The three lowest ³P° levels of Be²⁺, with all forces screened at κ = 0.15

Two electrons move in continuous space around a fixed nucleus of charge 4. In atomic units,
H = p₁²/2 + p₂²/2 − 4exp(−0.15r₁)/r₁ − 4exp(−0.15r₂)/r₂ + exp(−0.15r₁₂)/r₁₂.
The ³P° sector has L = 1, odd parity and antisymmetry in the positions of 1 and 2. Its continuum starts at E∞, the screened 1s energy of Be³⁺. Enclose its lowest levels E₁ ≤ E₂ ≤ E₃, relative to the binding energies Bₖ = E∞ − Eₖ, taking the bound on E₄ from a homotopy.

Bounds and the final ranges are rounded outwards (lower ends down, upper ends up), but Ritz values along the path to the nearest. Gaps, shortfalls and margins come from the printed numbers, unless stated otherwise.

The start. Dropping exp(−0.15r₁₂)/r₁₂ leaves H(0), two electrons in −4exp(−0.15r)/r. Counting nodes in interval arithmetic gives −7.41647345 ≤ E∞ ≤ −7.41647344. Every other orbital lies above −1.5, and twice that exceeds E∞, so below E∞ one electron stays in 1s. Screening raises a level by between 0 and 0.6:
orbital | Coulomb | screened ≥ | Coulomb + 0.6
2p | −2.000000 | −1.452649 | −1.400000
3p | −0.888889 | −0.410464 | −0.288889
4p | −0.500000 | −0.103651 | 0.100000
5p | −0.320000 | −0.011481 | 0.280000
There is no 6p level below −0.0009.
Adding E∞, the lowest ³P° levels of H(0) are at least −8.86913 (1s2p), −7.82694 (1s3p), −7.52013 (1s4p), −7.42796 (1s5p) and −7.41738 (all the rest).

The homotopy. H(t) = H(0) + t exp(−0.15r₁₂)/r₁₂ increases with t, so a lower bound on a level holds for all later t. Each step picks a t at which level j is still under the known bound ρ on level j + 1, and bounds level j by Temple's inequality, Eⱼ ≥ ⟨H⟩ − σ²/(ρ − ⟨H⟩), for a function of 129 terms with variance σ². It starts from H(0)'s level 5, and rounds each bound down:
t | known | ⟨H(t)⟩ | σ² | new
0.485 | E₅ ≥ −7.41738 | −7.418486 | 9.20e-7 | E₄ ≥ −7.41932
So the index falls from 5 to 4.

The lowest Ritz values along the path, in the homotopy's space of 129 terms, with – for those above E∞:
t | E₁ | E₂ | E₃ | E₄
0 | −8.86910 | −7.82693 | −7.52012 | −7.42795
0.25 | −8.68442 | −7.76090 | −7.49613 | −7.42221
0.5 | −8.50931 | −7.70014 | −7.47520 | −7.41831
0.75 | −8.34428 | −7.64474 | −7.45735 | –
1 | −8.18991 | −7.59484 | −7.44262 | –

Temple and Lehmann. Take the bound on E₄ as ρ = −7.41932. No level lies between E₃ and ρ, so (H − E₃)(H + 7.41932) ≥ 0. Any ψ with ⟨H⟩ < −7.41932 and variance σ² then gives E₃ ≥ ⟨H⟩ − σ²/(−7.41932 − ⟨H⟩). Temple's bound uses the third Rayleigh–Ritz function, and Lehmann's the function that maximizes the right-hand side, among
ψ = [w₂P(Ω) + w₁P(Ω − 2)] exp(−4r₁ − 0.75r₂) + w₂P(Ω − 2) exp(−6r₁ − 6r₂) − (1 ↔ 2),
where wⱼ = xⱼ + iyⱼ, and each P(n) is any polynomial of degree n in r₁, r₂, r₁₂ (absent for n < 0). The table gives the Ritz upper bound, that function's variance, the two lower bounds, and the gap from Lehmann to Ritz.
Ω | terms | Ritz | σ² | Temple | Lehmann | gap/B₃ | seconds
1 | 4 | 0.257 | 24.0 | – | – | – | 0.03
2 | 12 | −7.4279 | 0.0108 | −8.7 | −7.63 | 7.8 | 0.09
3 | 28 | −7.4356 | 0.0192 | −8.7 | −7.57 | 5.2 | 0.2
4 | 55 | −7.4413 | 0.00266 | −7.57 | −7.467 | 0.99 | 0.4
5 | 96 | −7.4422 | 0.00177 | −7.520 | −7.4483 | 0.23 | 0.9
6 | 154 | −7.44251 | 4.40e-4 | −7.462 | −7.44342 | 0.035 | 2
Up to Ω = 1 the Ritz value exceeds −7.41932, so no lower bound is given. Interval arithmetic certifies −7.44342 ≤ E₃ ≤ −7.44251, and the upper bound gives the scale B₃ ≈ 0.02604.

Where the slack in E₃ is. By quadrature, each range of the larger distance holds these shares of the Ritz function's probability and variance:
max(r₁, r₂) | probability at Ω = 5 | σ² at Ω = 2 | σ² at Ω = 5
below 0.1 | < 0.1% | 0.6% | 24.6%
0.1 to 1 | 1.2% | 67.1% | 53.9%
1 to 10 | 47.9% | 27.4% | 18.6%
10 to 30 | 50.9% | 4.9% | 2.9%
above 30 | < 0.1% | < 0.1% | < 0.1%

Level 2. The lower bound on E₃, rounded down, now serves as ρ = −7.444, with
ψ = [w₂P(Ω) + w₁P(Ω − 2)] exp(−4r₁ − 1.3r₂) + w₂P(Ω − 2) exp(−6r₁ − 6r₂) − (1 ↔ 2).
Ω | terms | Ritz | σ² | Temple | Lehmann | gap/B₂ | seconds
1 | 4 | −7.505 | 0.100 | −9.2 | −8.27 | 4.3 | 0.03
2 | 12 | −7.579 | 0.0554 | −7.99 | −7.70 | 0.68 | 0.1
3 | 28 | −7.592 | 0.0114 | −7.670 | −7.604 | 0.067 | 0.2
4 | 55 | −7.5945 | 0.00260 | −7.612 | −7.5964 | 0.011 | 0.4
5 | 96 | −7.59481 | 3.94e-4 | −7.5975 | −7.59501 | 0.0011 | 1
6 | 154 | −7.594841 | 4.93e-5 | −7.59517 | −7.594863 | 1.2e-4 | 3
At Ω = 2, by the unrounded values, Lehmann gives up about 0.0049 in ⟨H⟩ to cut σ² from 0.0554 to 0.0160. So −7.594863 ≤ E₂ ≤ −7.594841, and the upper bound gives the scale B₂ ≈ 0.1784.

A certificate of 9 terms:
ψ = (1 − 0.6r₂ + 0.11r₁₂ + 0.15r₂² − 0.02r₁r₂ + 0.02r₁r₁₂ − 0.037r₁₂² − 0.067r₂³ + 0.005r₂r₁₂²) w₂ exp(−4r₁ − 1.3r₂) − (1 ↔ 2)
has ⟨H⟩ ≈ −7.5919 and σ² ≈ 0.00427. Subtracting 0.00427/0.1479 gives E₂ ≥ −7.621, which is 0.15 B₂ short of the upper bound. Refitting without each term in turn, with unrounded coefficients, multiplies the shortfall by 9.7, 5.4, 2.4, 1.7, 1.1, 1.1, 1.7, 5.4, 1.3.

What mattered for E₂. With the space at Ω = 5 restricted in one way at a time, the unrounded bounds lie this far from the unrounded Ritz value at Ω = 6, in units of B₂:
restriction | terms | Ritz above | Lehmann below
full space | 96 | 1.6e-4 | 9.1e-4
without exp(−6r₁ − 6r₂) | 76 | 3.1e-4 | 0.0053
no r₁₂ in P | 41 | 0.0019 | 0.16
even powers of r₁₂ in P | 60 | 4.5e-4 | 0.082
P linear in r₁₂ | 68 | 1.7e-4 | 0.0078
P quadratic in r₁₂ | 84 | 1.6e-4 | 0.0012
only the factor w₂ | 76 | 1.6e-4 | 0.0011

Level 1. The lower bound on E₂, rounded down, now serves as ρ = −7.595, with
ψ = [w₂P(Ω) + w₁P(Ω − 2)] exp(−4r₁ − 2.5r₂) + w₂P(Ω − 2) exp(−6r₁ − 6r₂) − (1 ↔ 2).
Ω | terms | Ritz | σ² | Temple | Lehmann | gap/B₁ | seconds
0 | 1 | −7.80 | 1.33 | −14.3 | −14.3 | 8.4 | 0.02
1 | 4 | −8.125 | 0.3046 | −8.70 | −8.37 | 0.32 | 0.03
2 | 12 | −8.182 | 0.100 | −8.36 | −8.201 | 0.025 | 0.09
3 | 28 | −8.1891 | 0.0160 | −8.217 | −8.1909 | 0.0023 | 0.1
4 | 55 | −8.18986 | 0.00167 | −8.1927 | −8.19001 | 1.9e-4 | 0.5
5 | 96 | −8.189915 | 1.64e-4 | −8.19020 | −8.189933 | 2.3e-5 | 1
6 | 154 | −8.1899195 | 1.24e-5 | −8.189941 | −8.1899213 | 2.3e-6 | 3
At Ω = 2, by the unrounded values, Lehmann gives up about 0.0096 in ⟨H⟩ to cut σ² from 0.100 to 0.0158. So −8.1899213 ≤ E₁ ≤ −8.1899195, and the upper bound gives the scale B₁ ≈ 0.7734.

A certificate of 8 terms:
ψ = (1 + 0.8r₂ + 0.24r₁₂ − 0.2r₁r₂ + 0.21r₁r₁₂ − 0.044r₁₂² + 0.39r₂³) w₂ exp(−4r₁ − 2.5r₂) + (0.029r₁₂) w₁ exp(−4r₁ − 2.5r₂) − (1 ↔ 2)
has ⟨H⟩ ≈ −8.18711 and σ² ≈ 0.00534. Subtracting 0.00534/0.59211 gives E₁ ≥ −8.1962, which is 0.0081 B₁ short of the upper bound. Refitted without each term in turn, the shortfall grows by factors of 73, 25, 4.6, 2.1, 2.2, 1.6, 28, 1.1.

Uncertified moments of three trial functions for E₁, where a cusp is the mean logarithmic slope of ψ at contact:
function | Ritz, Ω = 2 | Lehmann, Ω = 2 | Ritz, Ω = 6
⟨r₁⟩ = ⟨r₂⟩ | 0.9560 | 0.9026 | 0.9978
⟨r₁₂⟩ | 1.614 | 1.514 | 1.695
⟨1/r₁₂⟩ | 0.7490 | 0.7936 | 0.7279
cusp in r₁ (Kato's value: −4) | −4.016 | −4.001 | −4.000

What the starting level buys:
start at t = 0 | steps in t | E₄ ≥ | margin over E₃'s upper bound, in B₃
E₄ ≥ −7.42796 | none | −7.42796 | 0.56
E₅ ≥ −7.41738 | 0.485 | −7.41932 | 0.89

What follows. One unit of energy is about 27.211 eV, and the approximate values come from the lower ends. The last 2 columns show how far each lower bound falls short of the best upper one, divided by that level's scale.
k | Bₖ | ≈ Bₖ in eV | H(0) | Lehmann
1 | 0.7734460 to 0.7734479 | 21.0 | 0.88 | 2.3e-6
2 | 0.178367 to 0.178390 | 4.85 | 1.3 | 1.2e-4
3 | 0.02603 to 0.02695 | 0.708 | 3.0 | 0.035
Any fourth ³P° level is bound by at most 0.0029.